Cluster expansion of a lattice gas on the ABC-stacked triangular lattice: how to share the energy among clusters

The infinite ABC-stacked triangular lattice consists of the integer points (x, y, z) with x − y ≡ z mod 3, with metric R² = x² + xy + y² + 4z². Each site has an occupation n = 0 or 1, and H = Σ V nᵢnⱼ + Σ W nᵢnⱼnₖ − Σ μ nᵢ, counting each pair once, with couplings labelled by symmetry class. W acts on every image of the equilateral triangle (2,−1,0), (0,0,0), (1,1,0) (2 per site).

class | R² | example | pairs per site
1 | 3 | (0,0,0) to (1,1,0) | 3
2 | 5 | (0,0,0) to (1,0,1) | 3

Bound the ground-state energy per site, E₀, for (V₁, V₂, W, μ) = (4, −1, 1, 2), (2, 2, −1, 8) and (3, 2, 1, 7).

With spatial averages θ = ⟨n⟩, P = ⟨nᵢnⱼ⟩ and T = ⟨nᵢnⱼnₖ⟩, the energy per site is E = 3V₁P₁ + 3V₂P₂ + 2WT − μθ. If a cluster's energy ε averages to E over its symmetry images, then E₀ ≥ min ε. Equal shares divide each coefficient by the number of such terms in the cluster. Optimized shares, from a linear program, move weight between terms that are congruent under the lattice's symmetries. Consistent marginals also allow differences of congruent products that are not in H, which average to zero too. Every bound is checked exactly on all states. The clusters need not be nested, and a site's letter also stands for its value.

sites | cluster | terms in θ, P₁, P₂, T | states up to symmetry
6 | a (0,0,0), b (1,1,0), c (−1,2,0), d (1,0,1), e (−1,1,1), f (0,2,1) | 6, 6, 6, 2 | 13
8 | a (0,1,−1), b (0,0,0), c (1,1,0), d (−1,2,0), e (1,0,1), f (−1,1,1), g (0,2,1), k (0,1,2) | 8, 6, 12, 2 | 46
10 | a (2,−1,0), b (0,0,0), c (3,0,0), d (1,1,0), e (−1,2,0), f (2,2,0), g (0,3,0), k (1,0,1), l (2,1,1), m (0,2,1) | 10, 15, 9, 7 | 208
13 | a (2,0,−1), b (0,1,−1), c (1,2,−1), d (2,−1,0), e (0,0,0), f (3,0,0), g (1,1,0), k (−1,2,0), l (2,2,0), m (0,3,0), o (1,0,1), p (2,1,1), r (0,2,1) | 13, 18, 18, 8 | 828

The 6-site cluster can be checked by hand. The table below lists its states up to symmetry, with their sums of the terms in θ, P₁, P₂, T, and their energies.
For (4, −1, 1, 2), equal shares for (θ, P₁, P₂, T) are (−1/3, 2, −1/2, 1), which gives ε₁ ≥ −7/6.
For (2, 2, −1, 8), equal shares are (−4/3, 1, 1, −1), which gives ε₂ ≥ −8/3.
For (3, 2, 1, 7), equal shares are (−7/6, 3/2, 1, 1), which gives ε₃ ≥ −7/3.

abcdef | sums of its terms | 6ε₁ | 3ε₂ | 6ε₃
000000 | 0, 0, 0, 0 | 0 | 0 | 0
000001 | 1, 0, 0, 0 | −2 | −4 | −7
000011 | 2, 1, 0, 0 | 8 | −5 | −5
000111 | 3, 3, 0, 1 | 36 | −6 | 12
001001 | 2, 0, 1, 0 | −7 | −5 | −8
001011 | 3, 1, 2, 0 | 0 | −3 | 0
001100 | 2, 0, 0, 0 | −4 | −8 | −14
001101 | 3, 1, 1, 0 | 3 | −6 | −6
001111 | 4, 3, 2, 1 | 28 | −4 | 17
011011 | 4, 2, 3, 0 | 7 | −1 | 8
011110 | 4, 2, 2, 0 | 10 | −4 | 2
011111 | 5, 4, 4, 1 | 32 | 1 | 31
111111 | 6, 6, 6, 2 | 54 | 6 | 60

For (4, −1, 1, 2), take particles only where y ≡ 0 mod 3 (3-site cell, space group C2/m). Its moments (θ, P₁, P₂, T) are (1/3, 0, 1/9, 0), so E₀ ≤ −1. The table gives a lowest state of each cluster under equal shares, and its lower bounds. Gaps, in brackets, are relative to the ordering energy (a uniformly random configuration’s energy minus this one’s), 3/2 + 1 = 5/2. Consistent marginals gain nothing over optimized shares on these clusters. An entry “same” repeats the bound to its left.

sites | lowest state | equal | optimized
6 | 001001 | −7/6 (6.7%) | same
8 | 10010011 | −7/4 (30%) | −1
10 | 0110001001 | −17/15 (5.3%) | −1
13 | 0010110001001 | −43/39 (4.1%) | −1

So E₀ = −1. On 8 sites equal shares pick 10010011, which, averaged over the cluster's symmetries, gives ⟨b⟩ = 1/3 but ⟨a⟩ = 1, although these are congruent.

For (2, 2, −1, 8), take particles only where y ≡ 0 mod 2 (2-site cell, space group P2/m). Its moments are (1/2, 1/6, 1/6, 0), so E₀ ≤ −2. Gaps, in brackets, are relative to the ordering energy, −5/4 + 2 = 3/4. Consistent marginals gain nothing over optimized shares on these clusters.

sites | lowest state | equal | optimized
6 | 001100 | −8/3 (89%) | same
8 | 10011001 | −3 (133%) | −2
10 | 0010101100 | −14/5 (107%) | −2
13 | 0010010100100 | −32/13 (62%) | −2

So E₀ = −2. On 8 sites equal shares pick 10011001, which gives ⟨be⟩ = 0 but ⟨ab⟩ = 1/3.

For (3, 2, 1, 7), take particles only at (0,0,0), with periods (2,0,−1), (2,−2,1), (0,2,1) (4-site cell, space group R-3m). Its moments are (1/4, 0, 0, 0), so E₀ ≤ −7/4. Gaps, in brackets, are relative to the ordering energy, 1/2 + 7/4 = 9/4. Consistent marginals gain nothing over optimized shares on these clusters.

sites | lowest state | equal | optimized
6 | 001100 | −7/3 (26%) | same
8 | 10011001 | −5/2 (33%) | −7/4
10 | 0010101100 | −11/5 (20%) | −7/4
13 | 0010010100100 | −28/13 (18%) | −7/4

So E₀ = −7/4.

The linear programs for the two largest clusters took 0.09 s on 10 sites and 0.3 s on 13 sites.